Rydberg blockade on an 11-site fragment of the face-centred cubic lattice, at detuning Δ = 0.5

Among 11 atoms, the blockaded pairs are 1–2, 1–3, 1–4, 1–5, 2–4, 2–6, 2–8, 3–5, 3–7, 3–9, 4–6, 4–10, 5–7, 5–11, 6–8, 6–10, 7–9, 7–11, 8–10, 9–11. No such pair may be doubly excited. In units of half the Rabi frequency, H = −Σ σˣᵢ − Δk on the allowed configurations, where k counts excited atoms and Δ = 0.5. Bound the lowest energy E₀.

Bounds, including those on Hψ/ψ, ⟨k⟩ and the cliques' levels, are rounded outwards (lower ones down, upper ones up). Widths come from the printed bounds.

Keeping the blockade only inside the cliques {1,2,4}, {3,7,9}, {5,11}, {6,8,10} enlarges the space, which can only lower the energy. Each clique is then a superatom whose drive grows as √size, with lowest level −(0.5 + √(0.25 + 4×3))/2 = −2 and −(0.5 + √(0.25 + 4×2))/2 > −1.687, so E₀ ≥ −3×2 − 1.687 = −7.687.

Off-diagonal elements are ≤ 0, so E₀ ≥ min Hψ/ψ for any ψ > 0 (Barta). The N(k) configurations with k excitations leave at most F(k) atoms free to be excited. Take ψ = 0.7ᵏ. Then Hψ/ψ (last column) is lowest for an excited set that leaves the most free:
k | N | such a set | its free atoms | F | −k/0.7 − 0.5k − 0.7F ≥
0 | 1 | {} | {1…11} | 11 | −7.7
1 | 11 | {8} | {1,3,4,5,7,9,11} | 7 | −6.83
2 | 35 | {2,10} | {3,5,7,9,11} | 5 | −7.36
3 | 29 | {2,3,10} | {11} | 1 | −6.49
4 | 4 | {2,3,10,11} | {} | 0 | −7.72
So this ψ gives E₀ ≥ −7.72. From above, ψ = 0.6ᵏ weights the rows by N×0.36ᵏ ≈ 1, 3.96, 4.54, 1.35, 0.0672. The unrounded weights give ⟨k⟩ ≥ 1.590, so E₀ ≤ −(0.5 + 2/0.6)⟨k⟩ ≤ −6.09.

Now let ψ be any function of k. Barta gives E₀ ≥ −7.02 if every ratio r(k) = ψ(k+1)/ψ(k) has F(k)r(k) ≤ 7.02 − 0.5k − k/r(k−1). Rounding each down:
  r(0) = 7.02/11 → 0.638
  r(1) = (7.02 − 0.5 − 1/0.638)/7 → 0.707
  r(2) = (7.02 − 1 − 2/0.707)/5 → 0.638
  r(3) = (7.02 − 1.5 − 3/0.638)/1 → 0.817
and finally 7.02 − 2 − 4/0.817 ≈ 0.12 ≥ 0. This is a tridiagonal eigenproblem with squared off-diagonals (k+1)F(k) = 11, 14, 15, 4. Rayleigh's upper bound replaces F(k) by its mean (k+1)N(k+1)/N(k), giving 11, 2²×35/11 ≈ 12.7, 3²×29/35 ≈ 7.46, 4²×4/29 ≈ 2.21.

Or each excited atom brings its own factor:
atoms | neighbours | factor | true occupation ≈
8, 9, 10, 11 | 8: {2,6,10} | 0.74 | 0.22
1 | 1: {2,3,4,5} | 0.51 | 0.11
2, 3, 4, 5 | 2: {1,4,6,8} | 0.74 | 0.17
6, 7 | 6: {2,4,8,10} | 0.51 | 0.07
Of the 80 configurations, none is worse than the first of these three:
  none excited, all free: −3×0.51 − 8×0.74 ≥ −7.450
  {4,5,8,9} excited, none free: −2 − 4/0.74 ≥ −7.406
  {1,6,7} excited, none free: −1.5 − 3/0.51 ≥ −7.383
So E₀ ≥ −7.450, against −7.72 with one factor.

Barta's and Rayleigh's bounds, each optimized separately, with parameters counted after symmetry and widths relative to the 4.2293 that driving provably gains below −2:
  ψ(k), from the two tridiagonal eigenvalues (4 parameters): [−7.0129, −6.1334], 21%
  a factor per excited atom (4 parameters): [−7.4219, −6.1544], 30%
  × a function of k (7 parameters): [−6.9056, −6.1840], 17%
  × a factor per free atom (10 parameters): [−6.2903, −6.2280], 1.5%
  × second-neighbour pair factors (11 parameters): [−6.2511, −6.2290], 0.52%
  eigenvector (all 80 configurations): [−6.2294, −6.2293]

Eigenvectors also give E₀ ≥ −5.8005 at Δ = 0.25 and −6.7043 at 0.75. By concavity in Δ, the ground state's ⟨k⟩ lies between 4(6.2293 − 5.8005) = 1.7152 and 4(6.7043 − 6.2293) = 1.9.